Ground-state bootstrap of coupled anharmonic modes

On the whole of ℝ², with ħ = 1, H = ½(p_x² + p_y²) + V and
  V = −0.5x² + x⁴ + 0.5y⁴ − 0.25x³y + 0.5xy² + 0.25y³.
Bound the ground energy E₀ on both sides.

Bounds, including derived ones, are rounded outwards (lower ones down, upper ones up). Widths, growth factors and percentages come from the printed numbers, and keep two significant digits.

The partial derivatives of V are
  V_x = 4x³ − 0.75x²y + 0.5y² − x
  V_y = −0.25x³ + 2y³ + xy + 0.75y²
Stationarity, ⟨[H, O]⟩ = 0, gives
  O = xp_x: ⟨p_x²⟩ = 4⟨x⁴⟩ − 0.75⟨x³y⟩ + 0.5⟨xy²⟩ − ⟨x²⟩
  O = yp_y: ⟨p_y²⟩ = −0.25⟨x³y⟩ + 2⟨y⁴⟩ + ⟨xy²⟩ + 0.75⟨y³⟩
  O = p_x: 4⟨x³⟩ − 0.75⟨x²y⟩ + 0.5⟨y²⟩ − ⟨x⟩ = 0
  O = p_y: −0.25⟨x³⟩ + 2⟨y³⟩ + ⟨xy⟩ + 0.75⟨y²⟩ = 0
So E₀ = ⟨ε⟩, with ε = 3x⁴ − 0.75x³y + 1.5y⁴ + 1.25xy² + 0.625y³ − x².

Every state has ⟨O†O⟩ ≥ 0, and the ground state also has ⟨O†[H, O]⟩ ≥ 0, as O cannot lower its energy. For O = ∂_x + W, with a polynomial W, these are ⟨P⟩ ≥ 0 and ⟨N⟩ ≥ 0, where
  P = xV_x + W² − W_x, N = ½V_xx − 2WV_x + 0.5|∇W|², and likewise in the other variables.

From below:
  O = ∂_x − 0.1 + x − 0.2x² + 0.5y²: P₁ = 4.04x⁴ − 0.75x³y − 0.2x²y² + 0.25y⁴ − 0.4x³ + 1.5xy² + 0.04x² − 0.1y² + 0.2x − 0.99
  O = ∂_y + 0.2 − 0.2x + 0.9y: P₂ = −0.25x³y + 2y⁴ + xy² + 0.75y³ + 0.04x² − 0.36xy + 0.81y² − 0.08x + 0.36y − 0.86
  ε − 0.5P₁ − 0.5P₂ = 0.98x⁴ − 0.25x³y + 0.1x²y² + 0.375y⁴ + 0.2x³ + 0.25y³ − 1.04x² + 0.18xy − 0.355y² − 0.06x − 0.18y + 0.925
This equals 0.47 + vᵀGv, where the positive pivots of G's Gaussian elimination show that it is a sum of squares:
  v = (y², xy, x², y, x, 1), G = [0.375, 0, 0.01, 0.125, −0.015, −0.22; 0, 0.08, −0.125, 0.015, −0.022, 0.081; 0.01, −0.125, 0.98, 0.022, 0.1, −0.54; 0.125, 0.015, 0.022, 0.085, 0.009, −0.09; −0.015, −0.022, 0.1, 0.009, 0.04, −0.03; −0.22, 0.081, −0.54, −0.09, −0.03, 0.455], pivots ≈ 0.38, 0.080, 0.78, 0.038, 0.022, 0.0086
Hence E₀ ≥ 0.47.

From above:
  O = ∂_x + 2.9x: N₃ = −23.2x⁴ + 4.35x³y − 2.9xy² + 11.8x² − 0.75xy + 3.705
  O = ∂_y + 2.2y: N₄ = 1.1x³y − 8.8y⁴ − 4.4xy² − 3.3y³ + 3y² + 0.5x + 0.75y + 2.42
  −ε − 0.15N₃ − 0.22N₄ + 0.07V_y = 0.48x⁴ − 0.1445x³y + 0.436y⁴ − 0.0175x³ + 0.153xy² + 0.241y³ − 0.77x² + 0.1825xy − 0.6075y² − 0.11x − 0.165y − 1.08815
This equals −1.7 + vᵀGv:
  v = (y², xy, x², y, x, 1), G = [0.436, 0, −0.01, 0.1205, 0.078, −0.33; 0, 0.02, −0.07225, −0.0015, 0.0065, 0.066; −0.01, −0.07225, 0.48, −0.0065, −0.00875, −0.4; 0.1205, −0.0015, −0.0065, 0.0525, 0.02525, −0.0825; 0.078, 0.0065, −0.00875, 0.02525, 0.03, −0.055; −0.33, 0.066, −0.4, −0.0825, −0.055, 0.61185], pivots ≈ 0.44, 0.020, 0.22, 0.019, 0.011, 0.0077
Hence E₀ ≤ 1.7.

Give weight 1 to x and y and weight 2 to each momentum. Both conditions, for all O up to a total weight, and stationarity, for products of two such O, form a semidefinite program in the moments. Its least and greatest ⟨H⟩ bound E₀, and its duals are checked exactly. The width between the bounds is relative to the zero-point energy, E₀ − min V ≈ 1.23.

constraints | free moments | lower | upper | width | seconds
⟨V⟩ with position moments only | 14 | −0.2232 | none | — | 0.009
weight 2, without ⟨O†[H, O]⟩ ≥ 0 | 11 | 0.57 | none | — | 0.02
weight 2 (8 operators) | 17 | 0.57 | 1.64 | 0.87 | 0.02
weight 3 (16 operators) | 35 | 0.9988 | 1.076 | 0.063 | 0.07
weight 4 (30 operators) | 52 | 1.006044 | 1.0078 | 0.0014 | 0.3
weight 5 (50 operators) | 85 | 1.00609331 | 1.0060976 | 3.5×10⁻⁶ | 2
weight 6 (80 operators) | 115 | 1.00609345 | 1.00609349 | 3.3×10⁻⁸ | 10

Trial states give E₀ ≤ 1.017 (Hartree product) and E₀ ≤ 1.00609346 (44 oscillator states a variable). The bootstrap's upper bound passes the first at weight 4.

With constraints left out at weight 4, each bound's distance from the opposite end of the best interval, [1.00609345, 1.00609346], grows by the factor in brackets:

restriction | lower | upper
no product of two momenta | 1.00574 (×7.1) | 1.0081 (×1.2)
no O above weight 2 mixes variables | 1.0048 (×26) | 1.025 (×11)
⟨O†O⟩ only without momenta | 0.72 (×5800) | 1.18 (×100)
no O of weight 4 acts on x | 1.0015 (×93) | 1.054 (×28)
no O of weight 4 acts on y | 1.0037 (×48) | 1.033 (×16)

The same constraints bound other means. The further columns are uncertified.

mean of | certified at weight 4 | a loose optimum at weight 2, without ⟨O†[H, O]⟩ ≥ 0 | Hartree product state
x | [−0.1042, −0.1019] | −0.069 | −0.099
y | [−0.1634, −0.1618] | −0.17 | −0.15
x² | [0.3392, 0.3416] | 0.52 | 0.33
y² | [0.4079, 0.4100] | 0.57 | 0.40
xy | [0.0487, 0.0502] | 0.093 | 0.015
x⁴ | [0.30249, 0.30334] | 0.28 | 0.29
p_x² | [0.8002, 0.8018] | 0.50 | 0.80

The covariance of x and y is in [0.0316, 0.0338], so they are correlated. The variance of x is at least 0.328, so the dipole sum rule makes its polarizability at least 4 × 0.328² ≥ 0.430. A Gaussian with variances 0.3 and 0.36, centred at (−0.08, −0.14), gives E₀ ≤ 1.0519, above the best upper bound by 3.7% of the zero-point energy.